# A lower bound from sets of anticommuting Pauli strings: one C–H σ bond and one empty orbital of the cation CO[SiH2+]

The cation CH₅OSi⁺ (SMILES CO[SiH2+]). Bond lengths in Å: C–H4 1.09. We keep 2 electrons in 3 atom-centred combinations of RHF/def2-SVP orbitals, and freeze the other 30. They are 1 = sp(C→H4), 2 = s(H4), 3 = p(Si). Only the Coulomb integrals (pp|qq) are kept, and the mean field of the others is included in h.

H = Σ h_pq E_pq + ½ Σ (pq|rs) (E_pq E_rs − δ_qr E_ps), where E_pq = a†_p↑ a_q↑ + a†_p↓ a_q↓. It is defined by these rounded integrals, in units of 10 millihartree, with h_pq = h_qp and (pq|rs) = (qp|rs) = (rs|pq). Any others are zero.
h11 = −119, h22 = −104, h33 = −50, h12 = −40, h13 = −3
(11|11) = 81, (11|22) = 50, (11|33) = 18, (22|22) = 81, (22|33) = 16, (33|33) = 37

Proved bounds are rounded outwards, and the gaps between them come from the printed numbers. Means, estimates and other approximate numbers below are rounded one at a time, so a list of them can miss its exact total in the last digit, and one that shows as zero may just be small. The bounds and gains that are used to compare choices come from unrounded coefficients, so a proof with rounded ones can differ from them. Choices that are combined are tuned again together, so their gains do not simply add.

The aim is to bound the lowest energy E with one up and one down electron from below, mainly by using which terms of H anticommute.

## Pauli strings

Give each spin orbital a qubit, and write a string as its 3 up qubits, a dot and its 3 down qubits. The Jordan–Wigner mapping turns an occupation into (1 − Z)/2, and a hop a†_p a_q + a†_q a_p into (XZ…ZX + YZ…ZY)/2, running from p to q. With fixed numbers of up and down electrons, exchanging X and Y in a half that has an even number of each, as all of ours do, leaves a string's mean unchanged, and so does exchanging the two halves, in a ground state that is even or odd under reversing all spins. So we may add up the coefficients of such equivalent strings, and later use whichever of them is convenient. Then E is the mean, in that ground state, of
−139.25 + 10.5 ZII·III − 2.5 IZI·III − 2.5 IIZ·III + 25 ZZI·III + 9 ZIZ·III + 20.25 ZII·ZII + 25 ZII·IZI + 9 ZII·IIZ + 8 IZZ·III + 20.25 IZI·IZI + 8 IZI·IIZ + 9.25 IIZ·IIZ − 80 XXI·III − 6 XZX·III

Each string P has P² = 1, so 1 ± P = (1 ± P)²/2 is a square. Bounding every string by itself gives E ≥ −139.25 − 235.25 = −374.5.

## A trial state

H is small enough to diagonalize numerically, so we use the ground state and its energy to choose a short trial state, allowing up to nine configurations and 36 determinants in all. For an upper bound, mix these configurations, where |↑↓0⟩ means a†_1↑ a†_2↓ acting on the vacuum, and so on:
φ1 = |↑↓0⟩ − |↓↑0⟩
φ2 = |200⟩
φ3 = |020⟩
The determinant |↑↓0⟩ has the energy −119 − 104 + 50 = −173. By the Slater–Condon rules, the lower triangle of ⟨φi|H + 173|φj⟩ is
φ1: 0
φ2: −80, 16
φ3: −80, 0, 46
Take ψ = 10 φ1 + 10 φ2 + 7 φ3. Then ⟨ψ|H + 173|ψ⟩ = −23346 and ⟨ψ|ψ⟩ = 349, so E ≤ −173 − 23346/349 ≤ −239.89.

## Using the numbers of electrons

A term c P wastes |c| + c ⟨P⟩, which we work out, like the later slacks and sums of squares, from unrounded means. In ψ, the strings with only Z waste about 126.5, because they can't all take their best signs at once, and the others waste 8.1. But the numbers of electrons are fixed, so
M↑ = −1 + ZII·III + IZI·III + IIZ·III
is zero. So we can add ½ (M B + B M) for any B, which is the product M B without the pairs of strings that anticommute. Each string in B adds its coefficient to all its products with a single Z, so it can reduce several of them at once. We can also subtract a product (1 ± P)(1 ± P′) of commuting strings, which is a square, and wastes little if one factor nearly vanishes in ψ. We let B have a constant, each single Z and each hop with a nonzero (pq|rr), and allow every product in which P and P′ are single Z, or are ZZ that share a Z. We expect good multiples to cancel the strings whose signs are wrong for ψ, and to leave large ones with the right sign, as the next step will need those. To find the multiples, we don't use ψ, but look ahead, and tune them for a high bound together with sets of anticommuting strings of any size, with a small penalty on the products. We keep those multiples throughout, though others may suit single strings or pairs better. With multiples that were tuned numerically, together with anticommuting sets, adding
M↑ (−18.25 − 2 ZII·III − 1.5 IZI·III − 7 IIZ·III − 5.75 III·ZII − 19.25 III·IZI − 4.5 III·IIZ)
and subtracting
4.75(1 − IIZ·III)(1 − III·IIZ) + 1.25(1 + ZZI·III)(1 − ZII·IIZ) + 0.25(1 − IZZ·III)(1 + IZI·IZI)
leaves the constant −137.75 and these strings.

| string | coefficient | mean in ψ |
| --- | --- | --- |
| IIZ·III | 0.25 | 1.00 |
| ZZI·III | 20.25 | −1.00 |
| ZII·ZII | 14.5 | −0.15 |
| IZZ·III | −0.25 | 0.15 |
| IZI·IZI | 0.75 | −0.15 |
| IZI·IIZ | −14.25 | 0.15 |
| XXI·III | −80 | 0.97 |
| XZX·III | −6 | 0.00 |

The products waste about 0.1. Now the strings with only Z waste about 25.9 and the others 8.1, and bounding each by itself gives E ≥ −137.75 − 136.25 = −274.

## Pairs of anticommuting strings

Two strings anticommute when the number of places at which they have different letters, neither of them I, is odd. If all the strings in A = Σ c P anticommute with each other, their cross terms cancel and A² = Σ c². So for any r ≥ √(Σ c²), r + A ≥ (r + A)²/2r ≥ 0, and the whole set costs r in place of Σ |c|. We take r to be that root, rounded up. A small term x that joins a large term z then adds only about x²/2z. So we expect a string whose mean is small to do best with a partner that is large and already has the right sign. A large string can be divided among several sets, and it is best divided in proportion to the sizes of its partners.

Searching numerically through the ten inequivalent pairs for the best bound, and then dropping any that add little, gives these.

| set | r | slack in ψ |
| --- | --- | --- |
| 14.5 ZII·ZII − 39.4 XXI·III | 41.99 | 1.49 |
| 0.75 IZI·IZI − 2 XXI·III | 2.14 | 0.08 |
| −14.25 IZI·IIZ − 38.6 XXI·III | 41.15 | 1.46 |
| 20.25 ZZI·III − 6 XZX·III | 21.13 | 0.88 |

That leaves, outside any set,
0.25 IIZ·III − 0.25 IZZ·III
whose sizes add up to 0.5, with a slack of about 0.71 in ψ.
Hence E ≥ −137.75 − 41.99 − 2.14 − 41.15 − 21.13 − 0.5 = −244.66.

Repeating the numerical search, with sets of any size, and rounding the shares gives a bound of about −244.20 (computed, not proved). That closes no more than about a tenth of the gap to the upper bound, so we keep the pairs.

The earlier tuning of the multiples and sets together, with nothing rounded or dropped, had reached about −243.29 (computed, not proved).

## Result

So −244.66 ≤ E ≤ −239.89 is proved for this Hamiltonian. The window is 4.77 wide (about 48 millihartree). Diagonalizing in floating point gives E ≈ −240.11, which isn't part of the proof.

# The same method for the π electrons of formyl fluoride with its C–H bond stretched to 2.35 Å

Formyl fluoride (CHFO, SMILES O=CF), with its C–H bond stretched from 1.10 to 2.35 Å. Bond lengths in Å: O–C 1.17. We keep 4 electrons in 3 localized RHF/def2-SVP orbitals, and freeze the other 20. Filled in the mean field: 1 = p(F), 2 = π(O–C). Empty: 3 = π*(O–C). Only the repulsion integrals that round to at least 20 millihartree in size are kept, and the mean field of the others is included in h.

H = Σ h_pq E_pq + ½ Σ (pq|rs) (E_pq E_rs − δ_qr E_ps), where E_pq = a†_p↑ a_q↑ + a†_p↓ a_q↓. It is defined by these rounded integrals, in units of 10 millihartree, with h_pq = h_qp and (pq|rs) = (qp|rs) = (rs|pq). Any others are zero.
h11 = −214, h22 = −179, h33 = −141, h12 = −6, h13 = −5, h23 = 1
(11|11) = 87, (11|22) = 27, (11|33) = 36, (22|22) = 63, (22|33) = 53, (33|33) = 56
(13|13) = 4, (23|23) = 15
(11|13) = 12, (11|23) = −5, (22|13) = −4, (22|23) = 10, (33|13) = −4, (33|23) = −2
(12|23) = −2

The aim is to bound the lowest energy E with two up and two down electrons from below, mainly by using which terms of H anticommute.

## Pauli strings

Give each spin orbital a qubit, and write a string as its 3 up qubits, a dot and its 3 down qubits. With fixed numbers of up and down electrons, exchanging X and Y in a half that has an even number of each, as all of ours do, leaves a string's mean unchanged, and so does exchanging the two halves, in a ground state that is even or odd under reversing all spins. So we may add up the coefficients of such equivalent strings, and later use whichever of them is convenient. Then E is the mean, in that ground state, of
−376 + 109.5 ZII·III + 75 IZI·III + 33.5 IIZ·III + 13.5 ZZI·III + 16 ZIZ·III + 21.75 ZII·ZII + 13.5 ZII·IZI + 18 ZII·IIZ + 19 IZZ·III + 15.75 IZI·IZI + 26.5 IZI·IIZ + 14 IIZ·IIZ − 12 XXI·III + 2 XIX·III − 8 XZX·III − 12 XZX·ZII + 4 XZX·IZI + 4 XZX·IIZ + 5 ZXX·III + 5 IXX·ZII − 10 IXX·IZI + 2 IXX·IIZ − 4 XXI·IXX + 4 XZX·XZX + 15 IXX·IXX

Bounding every string by itself gives E ≥ −376 − 463 = −839.

## A trial state

H is small enough to diagonalize numerically, so we use the ground state and its energy to choose a short trial state, allowing up to nine configurations and 36 determinants in all. For an upper bound, mix these configurations, where |2↑↓⟩ means a†_1↑ a†_1↓ a†_2↑ a†_3↓ acting on the vacuum, and so on:
φ1 = |220⟩
φ2 = |202⟩
φ3 = |2↑↓⟩ − |2↓↑⟩
The determinant |220⟩ has the energy −2·214 − 2·179 + 87 + 63 + 4·27 = −528. By the Slater–Condon rules, the lower triangle of ⟨φi|H + 528|φj⟩ is
φ1: 0
φ2: 15, 97
φ3: 2, −22, 114
Take ψ = 20 φ1 − 3 φ2 − φ3. Then ⟨ψ|H + 528|ψ⟩ = −1025 and ⟨ψ|ψ⟩ = 411, so E ≤ −528 − 1025/411 ≤ −530.49.

## Using the numbers of electrons

A term c P wastes |c| + c ⟨P⟩, which we work out, like the later slacks and sums of squares, from unrounded means. In ψ, the strings with only Z waste about 226.3, and the others waste 82.2. But the numbers of electrons are fixed, so
M↑ = 1 + ZII·III + IZI·III + IIZ·III
is zero. So we can add ½ (M B + B M) for any B, which is the product M B without the pairs of strings that anticommute. With multiples that were tuned numerically, together with anticommuting sets, adding
M↑ (−42 − 7.75 ZII·III − 6 IZI·III − 2.25 IIZ·III − 21.75 III·ZII − 15.75 III·IZI + 2 IXX·III + 7.75 III·XZX − 2 III·IXX)
and subtracting
3.75(1 + ZII·III)(1 − III·IIZ) + 3.25(1 − IIZ·III)(1 − III·IIZ) + 10.75(1 + IZZ·III)(1 + IZI·IIZ)
leaves the constant −451.75 and these strings.

| string | coefficient | mean in ψ |
| --- | --- | --- |
| ZII·III | 34.25 | −1.00 |
| IZI·III | 11.25 | −0.95 |
| IIZ·III | −0.5 | 0.95 |
| ZZI·III | −0.25 | 0.95 |
| ZIZ·III | 6 | −0.95 |
| ZII·IZI | −24 | 0.95 |
| XXI·III | −12 | 0.00 |
| XIX·III | 2 | 0.00 |
| XZX·III | −0.25 | 0.00 |
| XZX·ZII | −4.25 | 0.00 |
| XZX·IZI | 11.75 | 0.00 |
| XZX·IIZ | 11.75 | 0.00 |
| ZXX·III | 7 | 0.08 |
| IXX·ZII | 3 | 0.08 |
| IXX·IZI | −12 | 0.11 |
| XXI·IXX | −4 | 0.00 |
| XZX·XZX | 4 | 0.00 |
| IXX·IXX | 15 | −0.29 |

The products waste about 0.3. Now the strings with only Z waste about 2.0 and the others 82.2, and bounding each by itself gives E ≥ −451.75 − 163.25 = −615.

## Pairs of anticommuting strings

Searching numerically through the 111 inequivalent pairs for the best bound, and then dropping any that add little, gives these.

| set | r | slack in ψ |
| --- | --- | --- |
| 9.4 ZII·III − 8.3 XXI·III | 12.54 | 3.14 |
| −3.7 XXI·III − 4.25 XZX·ZII | 5.64 | 5.64 |
| 13.45 ZII·III + 11.75 XZX·IZI | 17.86 | 4.41 |
| 11.4 ZII·III + 9.95 XZX·IIZ | 15.14 | 3.74 |
| 2 XIX·III + 1.8 IIZ·XZX | 2.7 | 2.70 |
| −3.8 ZII·IZI + 3 ZII·IXX | 4.85 | 1.48 |
| −13.3 ZII·IZI − 10.5 IZI·IXX | 16.95 | 3.12 |
| 1.9 ZXX·III − 1.5 IZI·IXX | 2.43 | 2.42 |
| 5.1 ZXX·III − 4 XXI·IXX | 6.49 | 6.91 |
| −5.1 ZII·IZI + 4 XZX·YZY | 6.49 | 1.64 |
| 11.25 IZI·III + 8.9 IYY·IYY | 14.35 | 1.09 |
| 6 ZIZ·III + 4.7 IYY·IYY | 7.63 | 0.57 |
| −1.8 ZII·IZI + 1.4 IYY·IYY | 2.29 | 0.18 |

That leaves, outside any set,
−0.5 IIZ·III − 0.25 ZZI·III − 0.25 XZX·III
whose sizes add up to 1, with a slack of about 0.29 in ψ.
Hence E ≥ −451.75 − 12.54 − 5.64 − 17.86 − 15.14 − 2.7 − 4.85 − 16.95 − 2.43 − 6.49 − 6.49 − 14.35 − 7.63 − 2.29 − 1 = −568.11.

## Larger sets

The same square shows that the means of anticommuting strings obey the uncertainty relation Σ ⟨P⟩² ≤ 1. The bound above, with its best shares, would be reached if each string had the mean −c/r of its set, or ±1 outside any set. A larger set can help only if those means break the relation. Repeat the numerical search, with sets of any size. Its result includes six larger sets. The table has the three with the largest r, and for comparison four random sets, cut to their three largest strings. The last column is what each would add alone to the pairs' bound (computed, not proved).

| source | strings | means that reach the bound | their sum of squares | the same sum in ψ | gain |
| --- | --- | --- | --- | --- | --- |
| the search | ZII·III, XXI·III, XZX·IIZ, XZX·XZX | −0.75, 0.66, −0.66, −0.62 | 1.82 | 1.00 | 5.7 |
| the search | ZII·IZI, XXI·III, XZX·IZI, IZI·IXX, IYY·XXI, IYY·IYY | 0.79, 0.66, −0.66, 0.62, 0.62, −0.62 | 2.63 | 1.00 | 10.3 |
| the search | IZI·III, XXI·III, ZXX·III | −0.79, 0.66, −0.79 | 1.67 | 0.91 | 2.0 |
| random | IIZ·III, IXX·ZII, IXX·XXI | 1.00, −0.62, 0.62 | 1.77 | 0.91 | 0.3 |
| random | XXI·III, ZII·XZX, ZII·IXX | 0.66, 0.75, −0.62 | 1.38 | 0.01 | 1.1 |
| random | XXI·III, IZI·IXX, IYY·IXX | 0.66, 0.62, −0.62 | 1.20 | 0.09 | 0.3 |
| random | XZX·IIZ, IXX·IZI, IYY·IXX | −0.66, 0.62, −0.62 | 1.20 | 0.09 | 0.3 |

In full, that search gives these sets.

| set | r | slack in ψ |
| --- | --- | --- |
| 4.8 ZII·III − 0.7 XXI·III + 2 YIY·III | 5.25 | 0.45 |
| 11.25 IZI·III − 1.7 XXI·III + 7 ZXX·III | 13.36 | 3.24 |
| 29.45 ZII·III − 4.1 XXI·III + 11.75 XZX·IIZ + 3.2 XZX·XZX | 32.14 | 2.69 |
| −5.2 ZII·IZI − XXI·III − 4.25 XZX·ZII + 3 ZII·IXX + 0.8 XZX·YZY − 0.7 IYY·YYI | 7.5 | 2.80 |
| 6 ZIZ·III − XXI·III − 2.6 IYY·IZI − 0.7 IYY·XXI + 3.2 IYY·IYY | 7.39 | 0.47 |
| −18.8 ZII·IZI − 3.5 XXI·III + 11.75 XZX·IZI − 9.4 IZI·IXX − 2.6 IYY·XXI + 11.8 IYY·IYY | 27.17 | 4.84 |

That leaves, outside any set,
−0.5 IIZ·III − 0.25 ZZI·III − 0.25 XZX·III
whose sizes add up to 1, with a slack of about 0.29 in ψ.
Hence E ≥ −451.75 − 5.25 − 13.36 − 32.14 − 7.5 − 7.39 − 27.17 − 1 = −545.56.

## Result

So −545.56 ≤ E ≤ −530.49 is proved for this Hamiltonian. The window is 15.07 wide (about 151 millihartree). Diagonalizing in floating point gives E ≈ −530.64, which isn't part of the proof.